4 to 20 fermions held together by a power-law potential in one dimension

N identical fermions move in the one-dimensional continuum at zero total momentum, with H = Σpᵢ²/2m + Σv(rᵢⱼ) over all pairs and v(r) = r³. Units are ħ = m = 1. They have three spin states. Bound the bottom E of the spectrum when these hold 2 + 1 + 1, 3 + 3 + 3, 4 + 4 + 3 or 7 + 7 + 6 particles.

Bounds are rounded outwards (lower ones down, upper ones up), with each boson energy in the summary rounded up. Gaps come from the printed numbers.

Pairs. At zero total momentum H is the sum over pairs of ap² + v with a = 2/N (Hall–Post), so an even pair is above that operator's lowest even level, and an odd pair above its lowest odd one. Even pairs outnumber odd ones by at most Σ(column − row) over the Young diagram whose columns are the spin populations.
Stars. H is also half the sum, over each choice of a central particle, of the others moving independently around it in ap² + v with a = 1/(N − 1) (Lévy-Leblond). They must fill its levels by Pauli's rule. Let Fₙ be the sum of the lowest n, and F′ₙ the same for particles that must vanish at the centre, which see each odd level twice. A spin state with n particles then contributes [(N − n)Fₙ + nF′ₙ₋₁]/2.
Upper bounds come from determinants of oscillator orbitals, the lowest being exp(−r²/2s). With Q quanta, their internal kinetic energy is (Q + (1/2)(N − 1))/2s, and their potential energy is a sum of Talmi integrals Iₖ, the means of v in the densities r²ᵏ exp(−r²/2s). As v is convex in r², any tangent α + λr² lies below it, and that solvable problem bounds E from the same side (envelope theory).

N = 2 + 1 + 1. At a = 1/2 the even and odd levels are at least 0.674 and 2.276. The diagram gives 2, so at least 2 of the 6 pairs are odd, and E ≥ 4 × 0.674 + 2 × 2.276 ≥ 7.24. At a = 1/3 the lowest states are at or above 0.529, 1.784 and 3.295, so E ≥ F₂ + F′₁ + 3 F₁ = 1 × 2.313 + 1 × 1.784 + 3 × 0.529 ≥ 5.68. The determinant has Q = 1 and ⟨H⟩ = 1.25/s + 4I₀ + 2I₁. At s = 0.285, I₀, I₁, … ≈ 0.2428, 0.9712, so ⟨H⟩ ≈ 4.39 + 2.91 and E ≤ 7.30. The tangent at r = 0.746 has α ≈ −0.2076 and λ ≈ 1.119, so E ≥ 6α + 2.5√(8λ) ≥ 6.23.

N = 3 + 3 + 3. At a = 2/9 the even and odd levels are at least 0.414 and 1.399. The diagram gives 0, so at least 18 of the 36 pairs are odd, and E ≥ 18 × 0.414 + 18 × 1.399 ≥ 32.63. At a = 1/8 the lowest states are at or above 0.293, 0.990, 1.829 and 2.734, so E ≥ 9 F₃ + 4.5 F′₂ = 9 × 3.112 + 4.5 × 1.980 ≥ 36.91. The determinant has Q = 9 and ⟨H⟩ = 6.5/s + (963/64)I₀ + (225/16)I₁ − (27/32)I₂ + (45/16)I₃ + (315/64)I₄. At s = 0.183, I₀, I₁, … ≈ 0.12492, 0.49970, 0.99939, 1.5990, 2.2843, so ⟨H⟩ ≈ 35.519 + 23.804 and E ≤ 59.33. The tangent at r = 0.829 has α ≈ −0.28486 and λ ≈ 1.2435, so E ≥ 36α + 13√(18λ) ≥ 51.24.

N = 4 + 4 + 3. At a = 2/11 the even and odd levels are at least 0.367 and 1.240. The diagram gives −5, so at least 30 of the 55 pairs are odd, and E ≥ 25 × 0.367 + 30 × 1.240 ≥ 46.37. At a = 1/10 the lowest states are at or above 0.256, 0.866, 1.600, 2.391 and 3.232, so E ≥ 7 F₄ + 4 F′₃ + 4 F₃ + 1.5 F′₂ = 7 × 5.113 + 4 × 4.123 + 4 × 2.722 + 1.5 × 1.732 ≥ 65.76. The determinant has Q = 15 and ⟨H⟩ ≈ 10/s + 637.154 s^(3/2). At s = 0.161, ⟨H⟩ ≈ 62.112 + 41.161 and E ≤ 103.28. The tangent at r = 0.865 has α ≈ −0.32361 and λ ≈ 1.2975, so E ≥ 55α + 20√(22λ) ≥ 89.05.

N = 7 + 7 + 6. At a = 1/10 the even and odd levels are at least 0.2569 and 0.8667. The diagram gives −38, so at least 114 of the 190 pairs are odd, and E ≥ 76 × 0.2569 + 114 × 0.8667 ≥ 118.3. At a = 1/19 the lowest states are at or above 0.1748, 0.5897, 1.0886, 1.6273, 2.1995, 2.7975, 3.4181 and 4.0581, so E ≥ 13 F₇ + 7 F′₆ + 7 F₆ + 3 F′₅ = 13 × 11.8955 + 7 × 10.0290 + 7 × 8.4774 + 3 × 7.2315 ≥ 305.8. The determinant has Q = 57 and ⟨H⟩ ≈ 33.25/s + 5141.7 s^(3/2). At s = 0.113, ⟨H⟩ ≈ 294.25 + 195.31 and E ≤ 489.6. The tangent at r = 0.961 has α ≈ −0.44375 and λ ≈ 1.4415, so E ≥ 190α + 66.5√(40λ) ≥ 420.6.

Summary. The first bound puts every pair in the even level. The gap is between the best lower bound and the upper one, relative to the trial state's kinetic energy.
N | no Pauli rule | parity | stars | envelope | upper bound | gap
2 + 1 + 1 | 4.04 | 7.24 | 5.68 | 6.23 | 7.30 | 1.4% (parity)
3 + 3 + 3 | 14.90 | 32.63 | 36.91 | 51.24 | 59.33 | 23% (envelope)
4 + 4 + 3 | 20.18 | 46.37 | 65.76 | 89.05 | 103.28 | 23% (envelope)
7 + 7 + 6 | 48.8 | 118.3 | 305.8 | 420.6 | 489.6 | 23% (envelope)
Subtracting the energy of a Gaussian state of as many bosons proves that antisymmetry costs at least 7.24 − 4.08 = 3.16 for N = 4, 51.24 − 15.02 = 36.22 for N = 9, 89.05 − 20.35 = 68.70 for N = 11 and 420.6 − 49.1 = 371.5 for N = 20.